Interstitial ordering on the sodalite net, with V₁, V₂, V₃ and W

The infinite sodalite net has sites (2,1,0), (1,2,0), (2,0,1), (0,2,1), (1,0,2), (0,1,2), repeated with periods (2,2,2), (2,−2,2) and (−2,2,2), with metric R² = x² + y² + z². Each site has an occupation n = 0 or 1, and H = Σ V nᵢnⱼ + Σ W nᵢnⱼnₖ, counting each pair once, with couplings labelled by symmetry class. The particles model guest atoms in the tetrahedral holes of a bcc metal, ignoring any lower symmetry of the host. W acts on every image of the right triangle (2,−1,0), (2,1,0), (2,0,1) (2 per site).

class | R² | example | pairs per site
1 | 2 | (2,1,0) to (1,2,0) | 2
2 | 4 | (2,−1,0) to (2,1,0) | 1
3 | 6 | (1,2,0) to (2,0,1) | 4

Bound the least energy per site E₀ at each filling θ from 0 to 1, for (V₁, V₂, V₃, W) = (12, −5, 1, −4), (6, −5, 2, −2), (12, 7, −3, 1), (5, 2, −1, 1) and (10, 2, 2, −3).

With spatial averages θ = ⟨n⟩, P = ⟨nᵢnⱼ⟩ and T = ⟨nᵢnⱼnₖ⟩, the energy per site is E = 2V₁P₁ + V₂P₂ + 4V₃P₃ + 2WT. An inequality that holds in every state of a small cluster can be averaged over all the cluster's symmetry images. That makes it a linear constraint on these moments in any configuration, periodic or not. Below, a, b, c, … are the values on a cluster's sites, in order, and brackets give the classes of their pairs. Coexisting domains of two structures attain the chord between their points (θ, E). Kanamori's method proves a chord to be E₀ by writing E minus the chord as a sum of nonnegative terms.

For (12, −5, 1, −4), E = 24P₁ − 5P₂ + 4P₃ − 8T. A search of periodic cells suggests these structures, with moments (θ, P₁, P₂, P₃, T):
I: the empty lattice; (0, 0, 0, 0, 0); E = 0
II: particles only where z ≡ 1 mod 2 (6-site cell); (1/3, 0, 1/3, 0, 0); E = −5/3
III: particles only at (1,2,0), (3,2,0), (2,0,1), (0,1,2), (0,3,2), (2,0,3), with periods (4,0,0), (0,4,0), (0,0,4) (12-site cell); (1/2, 0, 1/2, 1/2, 0); E = −1/2
IV: vacancies only where y ≡ 1 mod 2 (6-site cell); (2/3, 1/3, 2/3, 1/3, 1/3); E = 10/3
V: the full lattice; (1, 1, 1, 1, 1); E = 15

On the pair a (2,−1,0), b (2,1,0) [in class 2], L₁ = ⟨b(1−a)⟩ = θ − P₂ ≥ 0.
On the right triangle a (2,−1,0), b (2,1,0), c (2,0,1) [ac, bc in class 1; abc in T], ⟨ac(1−b) + bc(1−a)⟩ = 2P₁ − 2T, so L₂ = P₁ − T ≥ 0.
Chord I–II is exact, as E + 5θ = 5L₁ + 8L₂ + 16P₁ + 4P₃ ≥ 0.
On (2,1,0), (1,2,0), (2,0,1) [ab, ac in class 1; bc in 3], the integer N = a+b+c has ⟨N⟩ = 3θ and ⟨N²⟩ = 3θ + 4P₁ + 2P₃, so (N−1)(N−2) ≥ 0 gives L₃ = 1 − 3θ + 2P₁ + P₃ ≥ 0.
Chord II–III is exact, as E − (7θ − 4) = 5L₁ + 8L₂ + 4L₃ + 8P₁ ≥ 0.
On (2,1,0), (1,2,0) [in class 1], L₄ = ⟨(1−a)(1−b)⟩ = 1 − 2θ + P₁ ≥ 0.
Chord III–IV is exact, as E − (23θ − 12) = 5L₁ + 8L₂ + 4L₃ + 8L₄ ≥ 0.
On (1,2,0), (2,0,1) [in class 3], L₅ = ⟨(1−a)(1−b)⟩ = 1 − 2θ + P₃ ≥ 0.
Chord IV–V is exact, as E − (35θ − 20) = 5L₁ + 8L₂ + 16L₄ + 4L₅ ≥ 0.

So at chemical potential μ the ground state has θ = 1/3 for −5 < μ < 7, θ = 1/2 for 7 < μ < 23 and θ = 2/3 for 23 < μ < 35. A linear program at fixed θ also bounds E₀, starting from the range that the one-site moment leaves each term alone (Fréchet's inequalities). The table gives its bound at the θ of II, III and IV as larger clusters are admitted, and the worst gap there, relative to the 21/4 by which III beats a random arrangement with the same θ, which has E = 19/4.

θ | 1/3 | 1/2 | 2/3 | gap
each term alone (Fréchet) | −13/3 | −13/2 | 2/3 | 114%
plus L on ≤ 3 sites | −5/3 | −1/2 | 10/3 | 0

For (6, −5, 2, −2), E = 12P₁ − 5P₂ + 8P₃ − 4T. The candidates are:
I: θ = 0, E = 0
II: θ = 1/3, E = −5/3
IV: θ = 2/3, E = 2
V: θ = 1, E = 11

Chord I–II is exact, as E + 5θ = 5L₁ + 4L₂ + 8P₁ + 8P₃ ≥ 0.
On (1,2,0), (2,0,1), (0,1,2) [all pairs in class 3], (a+b+c−1)(a+b+c−2) ≥ 0 gives L₆ = 1 − 3θ + 3P₃ ≥ 0.
Chord II–IV is exact, as E − (11θ − 16/3) = 5L₁ + 4L₂ + 4L₃ + (4/3)L₆ ≥ 0.
Chord IV–V is exact, as E − (27θ − 16) = 5L₁ + 4L₂ + 8L₄ + 8L₅ ≥ 0.
So θ = 1/3 for −5 < μ < 11 and θ = 2/3 for 11 < μ < 27. At θ = 2/3 the linear program's bound, with Fréchet's inequalities always kept, drops from 2 to 2/3 without L₂. No other single L matters there.

For (12, 7, −3, 1), E = 24P₁ + 7P₂ − 12P₃ + 2T. The candidates are:
I: θ = 0, E = 0
VI: particles only at (2,1,0), (0,2,1), (1,0,2), with periods (4,0,0), (0,4,0), (0,0,4) (12-site cell); (1/4, 0, 0, 1/8, 0); E = −3/2
III: θ = 1/2, E = −5/2
VII: vacancies only at (3,2,0), (0,1,2), (2,0,3), with periods (4,0,0), (0,4,0), (0,0,4) (12-site cell); (3/4, 1/2, 1/2, 5/8, 1/4); E = 17/2
V: θ = 1, E = 21

On (2,−1,0), (2,1,0), (1,0,2) [ab in 2; ac, bc in 3], (a+b−c)(a+b−c−1) ≥ 0 gives L₇ = θ + P₂ − 2P₃ ≥ 0.
Chord I–VI is exact, as E + 6θ = 6L₇ + 24P₁ + P₂ + 2T ≥ 0.
On the square a (2,0,−1), b (2,−1,0), c (2,1,0), d (2,0,1) [ab, ac, bd, cd in 1; ad, bc in 2], N = a+b+c+d has ⟨N⟩ = 4θ and ⟨N²⟩ = 4θ + 8P₁ + 4P₂, so (N−1)(N−2) ≥ 0 gives L₈ = 1 − 4θ + 4P₁ + 2P₂ ≥ 0.
Chord VI–III is exact, as E − (−4θ − 1/2) = 6L₇ + (1/2)L₈ + 22P₁ + 2T ≥ 0.
On (2,−1,0), (2,1,0), (2,0,1) [ac, bc in 1; ab in 2; abc in T], ⟨a(1−b)(1−c) + b(1−a)(1−c)⟩ = 2θ − 2P₁ − 2P₂ + 2T, so L₉ = θ − P₁ − P₂ + T ≥ 0.
On the sites of L₈, N = a+b+c+d has ⟨N⟩ = 4θ and ⟨N²⟩ = 4θ + 8P₁ + 4P₂, so (N−2)(N−3) ≥ 0 gives L₁₀ = 3 − 8θ + 4P₁ + 2P₂ ≥ 0.
Chord III–VII is exact, as E − (44θ − 49/2) = 20L₄ + 6L₇ + 2L₉ + (3/2)L₁₀ ≥ 0.
On the sites of L₁, L₁₁ = ⟨(1−a)(1−b)⟩ = 1 − 2θ + P₂ ≥ 0.
Chord VII–V is exact, as E − (50θ − 29) = 26L₄ + 6L₇ + 2L₉ + 3L₁₁ ≥ 0.
So θ = 1/4 for −6 < μ < −4, θ = 1/2 for −4 < μ < 44 and θ = 3/4 for 44 < μ < 50.

For (5, 2, −1, 1), E = 10P₁ + 2P₂ − 4P₃ + 2T. The candidates are:
I: θ = 0, E = 0
III: θ = 1/2, E = −1
VII: θ = 3/4, E = 4
V: θ = 1, E = 10

Chord I–III is exact, as E + 2θ = 2L₇ + 10P₁ + 2T ≥ 0.
Chord III–VII is exact, as E − (20θ − 11) = 8L₄ + 2L₇ + 2L₉ + L₁₀ ≥ 0.
Chord VII–V is exact, as E − (24θ − 14) = 12L₄ + 2L₇ + 2L₉ + 2L₁₁ ≥ 0.
So θ = 1/2 for −2 < μ < 20 and θ = 3/4 for 20 < μ < 24.

For (10, 2, 2, −3), E = 20P₁ + 2P₂ + 8P₃ − 6T. The candidates are:
I: θ = 0, E = 0
VIII: particles only at (0,−1,−2), (0,3,−2), (3,−2,0), (−2,1,0), (2,1,0), (2,7,0), (0,−2,1), (2,4,1), (0,1,2), (−1,4,2), (0,7,2), (2,1,4), (0,1,6), with periods (4,0,−4), (2,6,6), (2,−6,6) (72-site cell); (13/72, 0, 0, 0, 0); E = 0
IX: particles only where 9x − 3y + 2z ≡ 0, 3, 12, 21 mod 24 (36-site cell); (2/9, 0, 1/18, 0, 0); E = 1/9
II: θ = 1/3, E = 2/3
X: particles only at (2,1,0), (2,3,0), (−1,0,2), (1,0,2), (0,1,2), (0,3,2), with periods (2,2,2), (2,−2,2), (4,0,−4) (12-site cell); (1/2, 1/6, 5/12, 1/6, 1/6); E = 9/2
IV: θ = 2/3, E = 26/3
V: θ = 1, E = 24

Chord I–VIII is exact, as E = 6L₂ + 14P₁ + 2P₂ + 8P₃ ≥ 0.
On a (2,0,−1), b (2,1,0), c (1,2,0), d (3,2,0), e (2,0,1) [ab, bc, bd, be in 1; ae, cd in 2; ac, ad, ce, de in 3], N = a+b+c+d+e has ⟨N⟩ = 5θ and ⟨N²⟩ = 5θ + 8P₁ + 4P₂ + 8P₃, so (N−1)(N−2) ≥ 0 gives L₁₂ = 1 − 5θ + 4P₁ + 2P₂ + 4P₃ ≥ 0.
Chord VIII–IX is not proved: E − ((8/3)θ − 8/15) = 6L₂ + (8/15)L₁₂ + (178/15)P₁ + (14/15)P₂ + (88/15)P₃ ≥ 0 falls 7/135 short, at moments (1/5, 0, 0, 0, 0) for which no structure was found.
Chord IX–II is exact, as E − (5θ − 1) = 6L₂ + L₁₂ + 10P₁ + 4P₃ ≥ 0.
On a (2,0,−1), b (2,1,0), c (1,2,0), d (3,2,0), e (2,0,1), add these lines, whose means follow the arrows:
  −2(a + c + d + e) − 3b → −11θ
  2(ab + bc + bd + be) → 8P₁
  ae + cd → 2P₂
  ac + ad + ce + de → 4P₃
  −(abe + bcd) → −2T
Over 2⁵ states the least sum is −3, so L₁₃ = 3 − 11θ + 8P₁ + 2P₂ + 4P₃ − 2T ≥ 0.
Chord II–X is exact, as E − (23θ − 7) = 4L₂ + 4L₃ + L₁₃ ≥ 0.
On the square a (2,0,−1), b (2,−1,0), c (2,1,0), d (2,0,1), add:
  −4(a + b + c + d) → −16θ
  4(ab + ac + bd + cd) → 16P₁
  4(ad + bc) → 8P₂
  −3(abc + abd + acd + bcd) → −12T
Over 2⁴ states the least sum is −4, so L₁₄ = 1 − 4θ + 4P₁ + 2P₂ − 3T ≥ 0.
Chord X–IV is exact, as E − (25θ − 8) = 3L₂ + (13/2)L₃ + (1/2)L₆ + L₁₄ ≥ 0.
Chord IV–V is exact, as E − (46θ − 22) = 3L₂ + 13L₄ + 8L₅ + L₁₄ ≥ 0.
So θ = 1/3 for 5 < μ < 23, θ = 1/2 for 23 < μ < 25 and θ = 2/3 for 25 < μ < 46. This leaves out the structures next to an unproved chord. At θ = 2/3 the linear program's bound drops from 26/3 to 25/3 without L₁₄. No other single L matters there.

The searches whose results were kept took 1 s.